Two electrons on a ring, between two solvable couplings

Two spin-polarized electrons on a ring have H = ½(p₁² + p₂²) + V, with V = 11/r along the chord r, for unit radius. For a radius of 11 bohr the energy is E/121 hartree. E is the lowest level with total angular momentum 0.

Bounds are rounded outwards (lower ones down, upper ones up), and λ's fraction of the way between the solvable couplings is rounded down. Relative errors come from the printed numbers.

Write the state as f(r) times the free state with momenta −1 and 1. On f, H = 1 + K + V, and means ⟨…⟩ have the weight r²(4 − r²)^(1/2) on [0, 2]. Here Krᵏ = ¼k(k + 4) rᵏ − k(k + 1) rᵏ⁻². With V = λ/r and ε = E − 1, f = Σcₖrᵏ needs k(k + 1)cₖ = λcₖ₋₁ + [¼(k − 2)(k + 2) − ε]cₖ₋₂, with c₀ = 1.

To end at degree 3 the series needs ε = 21/4, and then c₁ = (1/2)λ, c₂ = −7/8 + (1/12)λ², c₃ = −(23/96)λ + (1/144)λ³ and c₄ = 63/640 − (41/1920)λ² + (1/2880)λ⁴. The largest zero of c₄, λ² = 123/4 + √(10593/16), λ ≈ 7.515356, gives the nodeless ground state f ≈ 1 + 3.758r + 3.832r² + 1.147r³.

To end at degree 4 the series needs ε = 8, and then c₁ = (1/2)λ, c₂ = −4/3 + (1/12)λ², c₃ = −(113/288)λ + (1/144)λ³, c₄ = 1/3 − (233/5760)λ² + (1/2880)λ⁴ and c₅ = (1627/34560)λ − (343/172800)λ³ + (1/86400)λ⁵. The largest zero of c₅, λ² = 343/4 + √(52569/16), λ ≈ 11.96118, gives likewise f ≈ 1 + 5.981r + 10.59r² + 7.191r³ + 1.653r⁴.

ε(λ) is concave, being a minimum of linear functions, and λ = 11 lies at least 0.78380 of the way from 7.515356 to 11.96118, so ε ≥ 21/4 + 0.78380 × 11/4 ≥ 7.4054. The two exact states, used as trial states, give the tangents 21/4 + 3.484644 × 0.633199 ≤ 7.4565 and 8 − 0.96118 × 0.606784 ≤ 7.4168, whose slopes are their means of 1/r.

At λ = 11 itself, take ε = 7.33, the best from a scan, and stop at degree 4, working with exact coefficients and rounding only for display:
f ≈ 1 + 5.5r + 8.8617r² + 5.3365r³ + 1.0165r⁴
(K + V − 7.33)f ≈ 0.08196r³ + 0.6811r⁴.
Both are positive, so Barta gives ε ≥ 7.33.
With 8.72 and degree 3:
f ≈ 1 + 5.5r + 8.63r² + 4.4871r³
(K + V − 8.72)f ≈ −0.005683r² − 15.57r³.
Their signs differ everywhere, so the mean energy is lower and ε ≤ 8.72.

⟨Krᵏ⟩ = 0 and ⟨r⟩ = μ = (64/15)/π ≈ 1.358122 give ⟨r²⟩ = 2, ⟨r³⟩ = (16/7)μ, ⟨r⁴⟩ = 5, ⟨r⁵⟩ = (128/21)μ, ⟨r⁶⟩ = 14, ⟨r⁷⟩ = (4096/231)μ and ⟨r⁸⟩ = 42. So Barta's unrounded f has ⟨f²⟩ ≈ 2975.1, mean 7.33 + 0.0847605 and variance 0.000300. The series ends at degree 5 with one change of sign at λ ≈ 9.377, where the second level is therefore at least 45/4, and it rises with λ, so Temple subtracts 0.000300/(45/4 − 7.4147605).

Against the estimate ε ≈ 7.41470153 from 14 powers:
method | ε | relative error
chord | ≥ 7.4054 | 0.13%
series of degree 4 | ≥ 7.33 | 1.1%
Temple | ≥ 7.414682 | 0.00026%
better tangent | ≤ 7.4168 | 0.028%
series of degree 3 | ≤ 8.72 | 18%
mean of Barta's f | ≤ 7.414761 | 0.00080%
Hence 8.414682 ≤ E ≤ 8.414761.